Ising model on the A15 lattice, with J₁, J₂, J₃, J₄ and h

The infinite A15 lattice has sites (0,0,0), (2,2,2) of type A and (0,2,−1), (2,−1,0), (2,1,0), (0,2,1), (−1,0,2), (1,0,2) of type B, repeated with periods (4,0,0), (0,4,0) and (0,0,4), with metric R² = x² + y² + z². Each site has a spin σ = ±1, and H = Σ J σᵢσⱼ − Σ h σᵢ, counting each pair once, with couplings labelled by symmetry class.

class | R² | example | pairs per site
1 | 4 | (2,−1,0) to (2,1,0), B–B | 3/4
2 | 5 | (0,0,0) to (2,1,0), A–B | 3
3 | 6 | (2,1,0) to (0,2,1), B–B | 3
4 | 12 | (0,0,0) to (2,2,2), A–A | 1

Bound the ground-state energy per site, E₀, for (J₁, J₂, J₃, J₄, h) = (8, −4, 2, −1, 3), (12, 8, 7, −7, 2), (10, 4, 2, 3, 15) and (4, 3, 3, 1, 20).

With spatial averages M = ⟨σ⟩ and C = ⟨σᵢσⱼ⟩, the energy per site is E = (3/4)J₁C₁ + 3J₂C₂ + 3J₃C₃ + J₄C₄ − (1/4)hM_A − (3/4)hM_B. An inequality that holds in every state of a small cluster can be averaged over all the cluster's symmetry images. That makes it a linear constraint on these moments in any configuration, periodic or not. Below, a, b, c, … are the values on a cluster's sites, in order, and brackets give the classes of their pairs. Each step adds a constraint that the last optimum violates, and minimizes E again. The steps were picked from a wider search, with the final certificate known.

For (8, −4, 2, −1, 3), E = −(3/4)M_A − (9/4)M_B + 6C₁ − 12C₂ + 6C₃ − C₄. Term by term, E ≥ −28 at the moments (M_A, M_B, C₁, C₂, C₃, C₄) = (1, 1, −1, 1, −1, 1).
On the pair a (2,1,0), b (0,2,1) [types BB; in class 3], L₁ = ⟨(1−a)(1−b)⟩ = 1 − 2M_B + C₃ ≥ 0. It was −2 at the last optimum; now linear programming gives E ≥ −103/4 at (1, 0, −1, 1, −1, 1).
On (0,0,0), (2,1,0) [types AB; in class 2], L₂ = ⟨(1−a)(1+b)⟩ = 1 − M_A + M_B − C₂ ≥ 0. It was −1; now E ≥ −25 at (0, 0, −1, 1, −1, 1).
On the triangle a (2,−1,0), b (0,0,0), c (2,1,0) [types BAB; ac in class 1; ab, bc in 2], ⟨(a−b+c)²⟩ = 3 + 2C₁ − 4C₂ ≥ 1, as the sum is odd, so L₃ = 1 + C₁ − 2C₂ ≥ 0. It was −2; now E ≥ −55/4 at (1, 0, −1, 0, −1, 1).
On (2,1,0), (0,2,1), (1,0,2) [types BBB; all pairs in class 3], (a+b+c)² ≥ 1 gives L₄ = 1 + 3C₃ ≥ 0. It was −2; now E ≥ −21/2 at (1, 1/3, −1, 0, −1/3, 1).
On the tetrahedron a (2,−1,0), b (2,1,0), c (1,0,2), d (3,0,2) [types BBBB; ab, cd in 1; ac, ad, bc, bd in 3], ⟨(a+b+c+d−1)²⟩ = 5 − 8M_B + 4C₁ + 8C₃ ≥ 1, so L₅ = 1 − 2M_B + C₁ + 2C₃ ≥ 0. It was −4/3; now E ≥ −41/4 at (2/3, 1/3, 1/3, 2/3, −1/3, 1).
On (0,0,0), (2,1,0), (0,2,1) [types ABB; ab, ac in 2; bc in 3], (b+c−a)² ≥ 1 gives L₆ = 1 − 2C₂ + C₃ ≥ 0. It was −2/3; now E ≥ −19/2 at (2/3, 0, −1/3, 1/3, −1/3, 1).
On the tetrahedron a (0,0,0), b (2,1,0), c (0,2,1), d (1,0,2) [types ABBB; ab, ac, ad in 2; bc, bd, cd in 3], ⟨(b+c+d−a+1)²⟩ = 5 − 2M_A + 6M_B − 6C₂ + 6C₃ ≥ 1, so L₇ = 2 − M_A + 3M_B − 3C₂ + 3C₃ ≥ 0. It was −2/3; now E ≥ −37/4 at (4/5, 1/5, −1/5, 2/5, −1/5, 1).
On a (2,−1,0), b (0,0,0), c (2,1,0), d (1,0,2), e (3,0,2) [types BABBB], add these lines, whose means follow the arrows:
  −b → −M_A
  −e → −M_B
  ac + de → 2C₁
  −(ab + bc + bd) → −3C₂
  ad + ae + cd + ce → 4C₃
Over 2⁵ states the least sum is −3, so L₈ = 3 − M_A − M_B + 2C₁ − 3C₂ + 4C₃ ≥ 0. It was −2/5; now E ≥ −9 at (0, 0, −1/3, 1/3, −1/3, 1).
On a (2,−1,0), b (0,0,0), c (2,1,0), d (1,0,2), e (3,0,2), f (2,2,2) [types BABBBA; ac, de in 1; ab, bc, bd, cf, df, ef in 2; ad, ae, cd, ce in 3; bf in 4; af, be in a further class 5, with R² = 13], ⟨(2a−2b+c+d+e+f−1)²⟩ = 13 + 2M_A − 10M_B + 6C₁ − 10C₂ + 12C₃ − 4C₄ ≥ 1, so L₉ = 6 + M_A − 5M_B + 3C₁ − 5C₂ + 6C₃ − 2C₄ ≥ 0. It was −2/3; now E ≥ −71/8 at (1, 1/2, 0, 1/2, 0, 1).
The certificate is E + 71/8 = (27/8)L₃ + (3/16)L₅ + (3/4)L₆ + (15/16)L₈ + (3/16)L₉ + (5/8)(1 − C₄), in which no term is negative. From above, a search of periodic cells suggests σ = −1 only at (−1,0,−2), (2,−1,0), (0,2,1), (5,0,2), (0,−2,3), (2,1,4), with periods (4,4,4), (4,−4,4), (−4,4,4) (32-site cell). Per cell 12 of 24, 24 of 96, 48 of 96 and 0 of 32 pairs are antiparallel, which matches the optimum, so E₀ = −71/8.
Relative to the ordering energy (a uniformly random configuration’s energy minus this one’s), 71/8, the gap went 215%, 190%, 182%, 55%, 18%, 15%, 7.0%, 4.2%, 1.4%, 0, and dropping one constraint reopens it to 69% (L₃), 2.2% (L₆), 4.2% (L₈) or 1.4% (L₉). Dropping just L₅ costs nothing. As C₁ = −(3/2)L₅ − 2L₆ + (1/2)L₈ + (1/2)L₉ − (1 − C₄), any configuration within ε of E₀ has −8ε ≤ C₁ ≤ (8/3)ε.

For (12, 8, 7, −7, 2), E = −(1/2)M_A − (3/2)M_B + 9C₁ + 24C₂ + 21C₃ − 7C₄. With L₁ to L₉, E ≥ −47 at (1, −1/3, −1, −1, −1/3, 1).
On the sites of L₂, L₁₀ = ⟨(1−a)(1−b)⟩ = 1 − M_A − M_B + C₂ ≥ 0. It was −2/3; now E ≥ −140/3 at (1/3, −1/3, −1, −1, −1/3, 1).
On the sites of L₆, (a+b+c)² ≥ 1 gives L₁₁ = 1 + 2C₂ + C₃ ≥ 0. It was −4/3; now E ≥ −31 at (1, −1/3, −1, −1/3, −1/3, 1).
On (2,−1,0), (2,1,0), (1,0,2) [types BBB; ab in 1; ac, bc in 3], (a+b+c)² ≥ 1 gives L₁₂ = 1 + C₁ + 2C₃ ≥ 0. It was −2/3; now E ≥ −113/4 at (1/2, 0, −1, −1/2, 0, 1).
On the sites of L₃, (a+b+c)² ≥ 1 gives L₁₃ = 1 + C₁ + 2C₂ ≥ 0. It was −1; now E ≥ −76/3 at (2/3, 0, −1/3, −1/3, −1/3, 1).
On the sites of L₇, ⟨(a+b+c+d−1)²⟩ = 5 − 2M_A − 6M_B + 6C₂ + 6C₃ ≥ 1, so L₁₄ = 2 − M_A − 3M_B + 3C₂ + 3C₃ ≥ 0. It was −2/3; now E ≥ −25 at (1, −1/3, −1/3, −1/3, −1/3, 1).
On the sites of L₉, ⟨(2a+2b+c+d+e−f+1)²⟩ = 13 + 2M_A + 10M_B + 6C₁ + 10C₂ + 12C₃ − 4C₄ ≥ 1, so L₁₅ = 6 + M_A + 5M_B + 3C₁ + 5C₂ + 6C₃ − 2C₄ ≥ 0. It was −4/3; now E ≥ −527/22 at (−2/11, 1/11, −3/11, −4/11, −3/11, 1).
On the sites of L₉, ⟨(2a+2b+c+d+e−f−1)²⟩ = 13 − 2M_A − 10M_B + 6C₁ + 10C₂ + 12C₃ − 4C₄ ≥ 1, so L₁₆ = 6 − M_A − 5M_B + 3C₁ + 5C₂ + 6C₃ − 2C₄ ≥ 0. It was −6/11; now E ≥ −302/13 at (5/13, −1/13, −3/13, −5/13, −3/13, 1).
On (0,0,0), (2,1,0), (2,−2,2) [types ABA; ab in 2; ac in 4; bc in 5], (a+b−c)² ≥ 1 gives 1 + C₂ − C₄ − C₅ ≥ 0. On a (2,−1,0), b (0,0,0), c (2,1,0), d (1,0,2), e (3,0,2) [types BABBB; ac, de in 1; ab, bc, bd in 2; ad, ae, cd, ce in 3; be in 5], ⟨(a+b+c+d+e)²⟩ = 5 + 4C₁ + 6C₂ + 8C₃ + 2C₅ ≥ 1, so 2 + 2C₁ + 3C₂ + 4C₃ + C₅ ≥ 0. Adding these two cancels C₅ and leaves L₁₇ = 3 + 2C₁ + 4C₂ + 4C₃ − C₄ ≥ 0. It was −12/13; now E ≥ −77/4 at (1/2, 0, 0, −1/2, 0, 1).
The certificate is E + 77/4 = (9/4)L₁₁ + (3/8)L₁₃ + (1/2)L₁₄ + (69/16)L₁₇ + (43/16)(1 − C₄). Take σ = −1 only at (1,0,−2), (2,2,−2), (−2,−1,0), (0,0,0), (4,0,0), (0,4,0), (2,5,0), (0,2,1), (2,−2,2), (3,0,2), (−2,2,2), (2,2,2), (0,−2,3), (0,0,4), with periods (4,4,4), (4,−4,4), (−4,4,4) (32-site cell). Per cell 12 of 24, 72 of 96, 48 of 96 and 0 of 32 pairs are antiparallel, and the moments are (−1, 1/2, 0, −1/2, 0, 1), so E₀ = −77/4.
Relative to the ordering energy, 77/4, the gap went 144%, 142%, 61%, 47%, 32%, 30%, 24%, 21%, 0, and dropping one constraint reopens it to 12% (L₁₁), 1.3% (L₁₃), 1.3% (L₁₄) or 21% (L₁₇). The simpler choice of σ = −1 only where 3y + z ≡ 1, 2, 3, 6 mod 8 (16-site cell) has moments (1, −1/3, 1/3, −1/3, −1/3, 1), so the certificate's nonzero term is L₁₃ = 2/3, and it lies (3/8)·(2/3) = 1/4 above the lower bound.

For (10, 4, 2, 3, 15), E = −(15/4)M_A − (45/4)M_B + (15/2)C₁ + 12C₂ + 6C₃ + 3C₄. With L₁ to L₁₇, E ≥ −63/4 at (0, 1, −1, 0, 1, −1).
On (2,−1,0), (2,1,0) [types BB; in class 1], L₁₈ = ⟨(1−a)(1−b)⟩ = 1 − 2M_B + C₁ ≥ 0. It was −2; now E ≥ −231/16 at (1/2, 1/4, −1/2, −1/4, 0, −1).
On (0,0,0), (2,2,2) [types AA; in class 4], L₁₉ = ⟨(1−a)(1−b)⟩ = 1 − 2M_A + C₄ ≥ 0. It was −1; now E ≥ −53/4 at (0, 1/3, −1/3, −1/3, 0, −1).
On the tetrahedron a (2,−1,0), b (0,0,0), c (2,1,0), d (1,0,2) [types BABB; ac in 1; ab, bc, bd in 2; ad, cd in 3], ⟨(a+b+c+d−1)²⟩ = 5 − 2M_A − 6M_B + 2C₁ + 6C₂ + 4C₃ ≥ 1, so L₂₀ = 2 − M_A − 3M_B + C₁ + 3C₂ + 2C₃ ≥ 0. It was −1/3; now E ≥ −201/16 at (0, 1/4, −1/2, −1/4, 0, −1).
On a (2,−1,0), b (0,0,0), c (4,0,0), d (2,1,0), e (2,−2,2), f (2,2,2) [types BAABAA], add:
  −(b + c + e + f) → −4M_A
  −(a + d) → −2M_B
  ad → C₁
  2(ae + df) + ab + ac + bd + cd → 8C₂
  be + bf + ce + cf → 4C₄
  bc − ef → 0, in a further class 7′, with R² = 16
Over 2⁶ states the least sum is −5, so L₂₁ = 5 − 4M_A − 2M_B + C₁ + 8C₂ + 4C₄ ≥ 0. It was −2; now E ≥ −89/8 at (1/3, 1/6, −2/3, −1/6, 0, −1/3).
On a (2,2,−2), b (0,0,0), c (4,0,0), d (2,1,0), e (2,3,0), f (0,4,0), g (4,4,0), k (2,2,2) [types AAABBAAA], add:
  −4(b + c + f + g) − 6(a + k) → −28M_A
  −8(d + e) → −16M_B
  6de → 6C₁
  5(bd + cd + ef + eg) + 4(ad + ae + dk + ek) → 36C₂
  2(ab + ac + af + ag + bk + ck + fk + gk) → 16C₄
  2(ak + bc + fg) − 3(bf + cg) → 0, in class 7′
Over 2⁸ states the least sum is −26, so L₂₂ = 13 − 14M_A − 8M_B + 3C₁ + 18C₂ + 8C₄ ≥ 0. It was −2/3; now E ≥ −111/10 at (1/5, 1/5, −3/5, −1/5, 0, −2/5).
The certificate is E + 111/10 = (99/40)L₅ + (87/40)L₁₃ + (123/80)L₁₈ + (21/40)L₂₀ + (27/40)L₂₁ + (3/80)L₂₂. Take σ = −1 only where x + y − z ≡ 0, 1 mod 5 (40-site cell). Per cell 24 of 30, 72 of 120, 60 of 120 and 28 of 40 pairs are antiparallel, which matches the optimum, so E₀ = −111/10.
Relative to the ordering energy, 111/10, the gap went 42%, 30%, 19%, 13%, 0.23%, 0, and dropping one constraint reopens it to 9.8% (L₅), 15% (L₁₃), 26% (L₁₈), 1.8% (L₂₀), 8.1% (L₂₁) or 0.23% (L₂₂). As M_A = 1/5 − (1/5)L₅ − (1/10)L₁₃ + (3/10)L₁₈ + (1/5)L₂₀ + (2/5)L₂₁ − (1/5)L₂₂, any configuration within ε of E₀ has 1/5 − (16/3)ε ≤ M_A ≤ 1/5 + (16/27)ε.

For (4, 3, 3, 1, 20), E = −5M_A − 15M_B + 3C₁ + 9C₂ + 9C₃ + C₄. With L₁ to L₂₂, E ≥ −10 at (1/2, 1/2, 0, 0, 0, 0).
On a (0,0,0), b (2,1,0), c (0,2,1), d (1,0,2), e (2,2,2) [types ABBBA; ab, ac, ad, be, ce, de in 2; bc, bd, cd in 3; ae in 4], ⟨(a+b+c+d+e−2)²⟩ = 9 − 8M_A − 12M_B + 12C₂ + 6C₃ + 2C₄ ≥ 1, so L₂₃ = 4 − 4M_A − 6M_B + 6C₂ + 3C₃ + C₄ ≥ 0. It was −1; now E ≥ −9 at (1/2, 1/2, 0, 0, 0, 1).
On a (0,2,−1), b (0,0,0), c (−2,1,0), d (2,1,0), e (0,2,1), f (−1,0,2), g (1,0,2) [types BABBBBB], add:
  −3b → −3M_A
  −2(a + c + d + f + g) − 3e → −13M_B
  ae + fg → 2C₁
  2be + ab + bc + bd + bf + bg → 7C₂
  ac + ad + ce + cf + de + dg + ef + eg → 8C₃
Over 2⁷ states the least sum is −7, so L₂₄ = 7 − 3M_A − 13M_B + 2C₁ + 7C₂ + 8C₃ ≥ 0. It was −1; now E ≥ −53/6 at (−1/6, 5/12, −1/6, −1/4, 0, −2/3).
On a (−1,0,−2), b (1,0,−2), c (0,−2,−1), d (0,2,−1), e (−2,−1,0), f (2,−1,0), g (0,0,0), k (−2,1,0), l (2,1,0), m (0,−2,1), o (0,2,1), p (−1,0,2), r (1,0,2) [types BBBBBBABBBBBB], add:
  −10g → −10M_A
  −3(a + b + c + d + e + f + k + l + m + o + p + r) → −36M_B
  ab + cm + do + ek + fl + pr → 6C₁
  2(ag + bg + cg + dg + eg + fg + gk + gl + gm + go + gp + gr) → 24C₂
  ac + ad + ae + ak + bc + bd + bf + bl + ce + cf + dk + dl + em + ep + fm + fr + ko + kp + lo + lr + mp + mr + op + or → 24C₃
Over 2¹³ states the least sum is −20, so L₂₅ = 10 − 5M_A − 18M_B + 3C₁ + 12C₂ + 12C₃ ≥ 0. It was −1/6; now E ≥ −44/5 at (−1/5, 7/15, −1/15, −1/5, 0, −4/5).
On a cluster of 14 sites, optimized weights (not listed), checked on all 2¹⁴ states, give L₂₆ = 49 − 27M_A − 81M_B + 14C₁ + 59C₂ + 48C₃ + 6C₄ ≥ 0. It was −14/15; now E ≥ −333/38 at (−1/19, 35/76, −3/38, −11/76, 0, −11/19).
The certificate is E + 333/38 = (99/76)L₅ + (45/76)L₁₈ + (29/38)L₂₃ + (9/76)L₂₄ + (2/19)L₂₅ + (3/76)L₂₆. Take σ = −1 only at (0,2,−3), (3,0,−2), (2,2,−2), (2,−3,0), (0,0,0), (6,1,0), (−2,3,0), (2,3,0), (−4,2,1), (2,−2,2), (−3,0,2), (3,0,2), (2,2,2), (6,2,2), (2,6,2), (0,−2,3), (0,2,3), (1,0,6), (2,2,6), with periods (−4,4,4), (8,4,0), (4,0,8) (56-site cell). Per cell 24 of 42, 96 of 168, 84 of 168 and 44 of 56 pairs are antiparallel, and the moments are (0, 3/7, −1/7, −1/7, 0, −4/7), so −333/38 ≤ E₀ ≤ −61/7. The gap, (9/76)·(1/7) + (2/19)·(1/7) + (3/76)·(3/7) = 13/266, comes from L₂₄ = 1/7, L₂₅ = 1/7 and L₂₆ = 3/7. The search did not close it.
Relative to the ordering energy, 61/7, the gap went 15%, 3.3%, 1.4%, 0.98%, 0.56%, and dropping one constraint widens it to 5.9% (L₅), 6.8% (L₁₈), 3.7% (L₂₃), 0.66% (L₂₄), 0.82% (L₂₅) or 0.98% (L₂₆). The simpler choice of σ = −1 only at (1,0,−2), (−2,−1,0), (0,0,0), (4,0,0), (0,4,0), (2,5,0), (0,2,1), (3,0,2), (0,−2,3), (0,0,4), with periods (4,4,4), (4,−4,4), (−4,4,4) (32-site cell) has moments (0, 1/2, 0, 0, 0, −1), so the certificate's nonzero terms are L₂₄ = 1/2, L₂₅ = 1 and L₂₆ = 5/2, and it lies (9/76)·(1/2) + (2/19)·1 + (3/76)·(5/2) = 5/19 above the lower bound.

The searches whose results were kept took 3 s.